Rydberg blockade on a 16-site patch of the square lattice, at detuning Δ = 1

16 atoms sit on a square grid of spacing 1 (dots are empty):
  .  .  .  1  .  .
  .  .  2  3  .  .
  4  5  6  7  8  .
  .  9 10 11 12 13
  .  . 14 15  .  .
  .  . 16  .  .  .
A radius of 1.6 blockades 38 pairs. No such pair may be doubly excited. In units of half the Rabi frequency, H = −Σ σˣᵢ − Δk on the allowed configurations, where k counts excited atoms and Δ = 1. Bound the lowest energy E₀.

Bounds, including those on Hψ/ψ, ⟨k⟩ and the cliques' levels, are rounded outwards (lower ones down, upper ones up). Widths come from the printed bounds.

Keeping the blockade only inside the cliques {1,2,3}, {4,5,9}, {6,7,10,11}, {8,12,13}, {14,15,16} enlarges the space, which can only lower the energy. Each clique is then a superatom whose drive grows as √size, with lowest level −(1 + √(1 + 4×4))/2 > −2.562 and −(1 + √(1 + 4×3))/2 > −2.303, so E₀ ≥ −2.562 − 4×2.303 = −11.774.

Off-diagonal elements are ≤ 0, so E₀ ≥ min Hψ/ψ for any ψ > 0 (Barta). The N(k) configurations with k excitations leave at most F(k) atoms free to be excited. Take ψ = 0.76ᵏ. Then Hψ/ψ (last column) is lowest for an excited set that leaves the most free:
k | N | such a set | its free atoms | F | −k/0.76 − k − 0.76F ≥
0 | 1 | {} | {1…16} | 16 | −12.16
1 | 16 | {1} | {4…16} | 13 | −12.2
2 | 82 | {1,4} | {6,7,8,10…16} | 10 | −12.24
3 | 168 | {1,4,13} | {6,7,10,11,14,15,16} | 7 | −12.27
4 | 135 | {1,4,13,16} | {6,7,10,11} | 4 | −12.31
5 | 32 | {1,4,6,8,14} | {} | 0 | −11.58
So this ψ gives E₀ ≥ −12.31. From above, ψ = 0.8ᵏ weights the rows by N×0.64ᵏ ≈ 1, 10.2, 33.6, 44.0, 22.6, 3.44. The unrounded weights give ⟨k⟩ ≥ 2.760, so E₀ ≤ −(1 + 2/0.8)⟨k⟩ ≤ −9.66.

Now let ψ be any function of k. Barta gives E₀ ≥ −12.18 if every ratio r(k) = ψ(k+1)/ψ(k) has F(k)r(k) ≤ 12.18 − k − k/r(k−1). Rounding each down:
  r(0) = 12.18/16 → 0.761
  r(1) = (12.18 − 1 − 1/0.761)/13 → 0.758
  r(2) = (12.18 − 2 − 2/0.758)/10 → 0.754
  r(3) = (12.18 − 3 − 3/0.754)/7 → 0.743
  r(4) = (12.18 − 4 − 4/0.743)/4 → 0.699
and finally 12.18 − 5 − 5/0.699 ≈ 0.027 ≥ 0. This is a tridiagonal eigenproblem with squared off-diagonals (k+1)F(k) = 16, 26, 30, 28, 20. Rayleigh's upper bound replaces F(k) by its mean (k+1)N(k+1)/N(k), giving 16, 2²×82/16 ≈ 20.5, 3²×168/82 ≈ 18.4, 4²×135/168 ≈ 12.9, 5²×32/135 ≈ 5.93.

Or each excited atom brings its own factor:
atoms | neighbours | factor | true occupation ≈
1, 4, 13, 16 | 1: {2,3} | 0.94 | 0.48
2, 3, 5, 8, 9, 12, 14, 15 | 2: {1,3,5,6,7} | 0.66 | 0.08
6, 7, 10, 11 | 6: {2,3,5,7,9,10,11} | 0.66 | 0.13
Of the 434 configurations, none is worse than the first of these three:
  none excited, all free: −4×0.94 − 12×0.66 ≥ −11.680
  {1,4,6,8,14} excited, none free: −5 − 2/0.94 − 3/0.66 ≥ −11.674
  {1} excited, {4…16} free: −1 − 1/0.94 − 3×0.94 − 10×0.66 ≥ −11.484
So E₀ ≥ −11.680, against −12.31 with one factor.

Barta's and Rayleigh's bounds, each optimized separately, with parameters counted after symmetry and widths relative to the 5.2116 that driving provably gains below −5:
  ψ(k), from the two tridiagonal eigenvalues (5 parameters): [−12.1757, −9.7145], 47%
  a factor per excited atom (3 parameters): [−11.6756, −10.1263], 30%
  × a function of k (7 parameters): [−11.0655, −10.1363], 18%
  × a factor per free atom (9 parameters): [−10.5396, −10.2019], 6.5%
  × pair factors at distance 2 in the blockade graph (15 parameters): [−10.4286, −10.2042], 4.3%
  eigenvector (all 434 configurations): [−10.2117, −10.2116]

Elsewhere ψ(k) gives [−3.45, −3.15] at Δ = −4, [−9.22, −7.36] at Δ = 0, [−15.73, −12.97] at Δ = 2 and [−100.99, −100.29] at Δ = 20. For large Δ the ends approach −5Δ − 20/Δ and −5Δ − 5.93/Δ.